Boundary terms in a cluster bound for the spinless t–V model on the square lattice of plaquettes at n = 1/2

Spinless fermions move on an infinite two-dimensional lattice with sites A, B, C and D in each cell. Each cell's bonds, with the far end's cell offset in brackets, are of two types:
  α (in plaquettes): A–B, A–C, B–D, C–D, with t = 1, V = 1.5
  β (between plaquettes): B–A(1,0), D–C(1,0), C–A(0,1), D–B(0,1), with t = 0.7, V = 1.05
Each site has four bonds.

  H = Σ_bonds [−t T_ij + V q_i q_j],

with T_ij = c†_i c_j + h.c. and q_i = n_i − ½. There are n = 1/2 fermions per site, or 2 per cell, and e is the ground-state energy per site.

Take the cluster A00 B00 C00 D00 A01 B01 D01 C10 A11, with sites numbered 1 to 9 in that order. Sites are named by position, so B10 is site B of cell (1,0). Which equalities between the means of equivalent operators raise its lower bound on e most, starting from equal weights?

Bounds are rounded outwards (lower ones down, upper ones up). Gaps and percentages come from the printed numbers.

Averaging a ground state over the lattice's symmetries keeps its energy and gives equivalent terms equal means. All sites are equivalent. So if a cluster operator h has the same total coefficient, for each type of term, as one cell of H, then 4e = ⟨h⟩, which is at least the lowest level λ of h over all sectors of particle number. Particle–hole symmetry makes a chemical potential unnecessary. A cluster's means refer to the lowest state of h, or to a mixture if there are several. The cluster has the bonds α 12 13 24 34 56 67, β 35 46 48 69 89. Equal weights give
  h = −(2/3)(T_12 + T_13 + T_24 + T_34 + T_56 + T_67) − 0.56(T_35 + T_46 + T_48 + T_69 + T_89) + (q_1 q_2 + q_1 q_3 + q_2 q_4 + q_3 q_4 + q_5 q_6 + q_6 q_7) + 0.84(q_3 q_5 + q_4 q_6 + q_4 q_8 + q_6 q_9 + q_8 q_9),
and e ≥ −1.1451. The largest sector has 126 states. Some of the means that should agree are (uncertified)
  T_12 0.623, T_13 0.398, T_24 0.442, T_34 0.276, T_56 0.408, T_67 0.707;
  q_1 q_2 −0.177, q_1 q_3 −0.128, q_2 q_4 −0.140, q_3 q_4 −0.116, q_5 q_6 −0.120, q_6 q_7 −0.196;
  T_35 0.608, T_46 0.181, T_48 0.404, T_69 0.275, T_89 0.737;
  q_3 q_5 −0.179, q_4 q_6 −0.088, q_4 q_8 −0.120, q_6 q_9 −0.091, q_8 q_9 −0.196.

Upper bounds come from trial states. Uncorrelated sites, filled at random, have energy 0. A Hartree–Fock state (densities that differ by up to 0.76 on equivalent sites) gives e ≤ −0.9526. Separate strips holding 7/8 of the bonds, in matrix-product states of bond dimension 50, give e ≤ −0.9302. A gap is the distance from a lower bound to −0.9526, relative to the energy 0.9526 gained over the uncorrelated sites.

If operators F and G are equivalent in the lattice, a multiple of F − G may be added to h, and the best one forces ⟨F⟩ = ⟨G⟩. For the five types of operator whose means disagree most, among simple ones on up to three orbitals, imposing just the most violated relation gives
  T_89 − T_46, with mean 0.556: e ≥ −1.1180;
  T_67 − T_34, with mean 0.431: e ≥ −1.1303;
  T_16 − T_25, with mean 0.202: e ≥ −1.1410;
  T_39 − T_78, with mean 0.143: e ≥ −1.1431;
  q_6 T_49 − q_8 T_49, with mean 0.110: e ≥ −1.1347.
Each step below makes such trials and keeps the best, reoptimizing all coefficients. An arrow is a translation, and ~ another symmetry.
step | F | G | their sites | ⟨F⟩, ⟨G⟩ before | both after | lower bound | its rise as a share of the starting gap
1 | T_89 | T_46 | C10 A11 ~ D00 B01 | 0.737, 0.181 | 0.320 | −1.1180 | 14%
2 | T_12 | T_34 | A00 B00 ~ C00 D00 | 0.690, 0.229 | 0.364 | −1.0965 | 11%
3 | q_4 q_6 | q_8 q_9 | D00 B01 ~ C10 A11 | −0.098, −0.181 | −0.107 | −1.0812 | 7.9%
4 | T_16 | T_25 | A00 B01 ~ B00 A01 | −0.113, −0.383 | −0.190 | −1.0749 | 3.3%
5 | q_8 T_47 | q_9 T_38 | C10 D00 D01 ~ A11 C00 C10 | 0.082, 0.010 | 0.050 | −1.0695 | 2.8%
6 | q_3 q_4 | q_1 q_2 | C00 D00 ~ A00 B00 | −0.123, −0.188 | −0.130 | −1.0554 | 7.3%
7 | q_6 T_45 | q_4 T_28 | B01 D00 A01 ~ D00 B00 C10 | −0.032, −0.096 | −0.055 | −1.0515 | 2.0%
8 | q_8 T_45 | q_9 T_36 | C10 D00 A01 ~ A11 C00 B01 | 0.095, 0.027 | 0.056 | −1.0466 | 2.5%
9 | T_29 | T_78 | B00 A11 ~ D01 C10 | 0.093, −0.330 | −0.194 | −1.0435 | 1.6%
10 | q_5 T_23 | q_3 T_57 | A01 B00 C00 ~ C00 A01 D01 | 0.103, 0.042 | 0.068 | −1.0393 | 2.2%
11 | q_2 T_14 | q_6 T_57 | B00 A00 D00 → B01 A01 D01 | −0.005, −0.074 | −0.039 | −1.0342 | 2.6%
12 | T_39 | T_58 | C00 A11 ~ A01 C10 | −0.117, −0.328 | −0.158 | −1.0317 | 1.3%
13 | q_3 T_45 | q_6 T_79 | C00 D00 A01 ~ B01 D01 A11 | −0.035, −0.092 | −0.047 | −1.0291 | 1.4%
14 | q_1 q_6 | q_2 q_5 | A00 B01 ~ B00 A01 | −0.101, −0.142 | −0.115 | −1.0275 | 0.8%
15 | q_5 q_7 | q_2 q_3 | A01 D01 ~ B00 C00 | 0.135, 0.097 | 0.102 | −1.0258 | 0.9%

At step 6 the largest mismatch, 0.215 between T_48 and T_46, would have gained 0.0036, against 0.0141 for the one kept. Steps 4, 5, 7, 8, 9, 10, 11, 12, 13, 14 and 15 bring in operators that h did not contain. Rounded to three decimals, the final certificate adds to h
  0.372(T_89 − T_46) + 0.317(T_12 − T_34) + 1.412(q_4 q_6 − q_8 q_9) + 0.229(T_16 − T_25) + 0.255(q_8 T_47 − q_9 T_38) + 1.45(q_3 q_4 − q_1 q_2) + 0.524(q_6 T_45 − q_4 T_28) + 0.274(q_8 T_45 − q_9 T_36) + 0.083(T_29 − T_78) + 0.371(q_5 T_23 − q_3 T_57) + 0.446(q_2 T_14 − q_6 T_57) + 0.16(T_39 − T_58) + 0.429(q_3 T_45 − q_6 T_79) + 0.46(q_1 q_6 − q_2 q_5) + 0.34(q_5 q_7 − q_2 q_3).
With 0, 1, 2, … fermions the lowest levels are about 2.55, −2.14, −4.05, −4.103, −4.103, −4.103, −4.103, −4.05, −2.14, 2.55. The proved minimum gives e ≥ −4.1032/4 = −1.0258.

Optimizing the weights of H's terms imposes 18 relations and gives −1.0480. Whole families add to that:
family | more relations | lower bound | share of that gap closed
+ q_k T_ij | 69 | −1.0156 | 34%
+ T_ij | 6 | −1.0333 | 15%
+ q_i q_j | 16 | −1.0347 | 14%
+ the families on up to two orbitals together | 22 | −1.0226 | 27%
+ the families on up to three orbitals together | 91 | −1.0038 | 46%
The single families' largest mismatches at the optimized weights are q_9 T_23 0.047 against q_8 T_57 −0.027; T_29 −0.121 against T_78 −0.360; q_1 q_6 −0.085 against q_2 q_5 −0.141.
The last row took 8 s from a warm start, and the 15 chosen relations reach 84% of its gain over their starting point.

The gap 0.0512 of the best bound splits among the terms of H by the difference of their uncertified means:
term | coefficient per site | mean in the bound | in the best trial state | part of the gap
T_ij on α bonds | −1 | 0.4018 | 0.3609 | 0.041
q_i q_j on α bonds | 1.5 | −0.1468 | −0.1761 | −0.044
T_ij on β bonds | −0.7 | 0.3463 | 0.2324 | 0.080
q_i q_j on β bonds | 1.05 | −0.1327 | −0.1570 | −0.026

Result: −1.0038 ≤ e ≤ −0.9526, a gap of 5.4%. The lower bound comes from adding the families on up to three orbitals together, by a separate certificate that is not shown.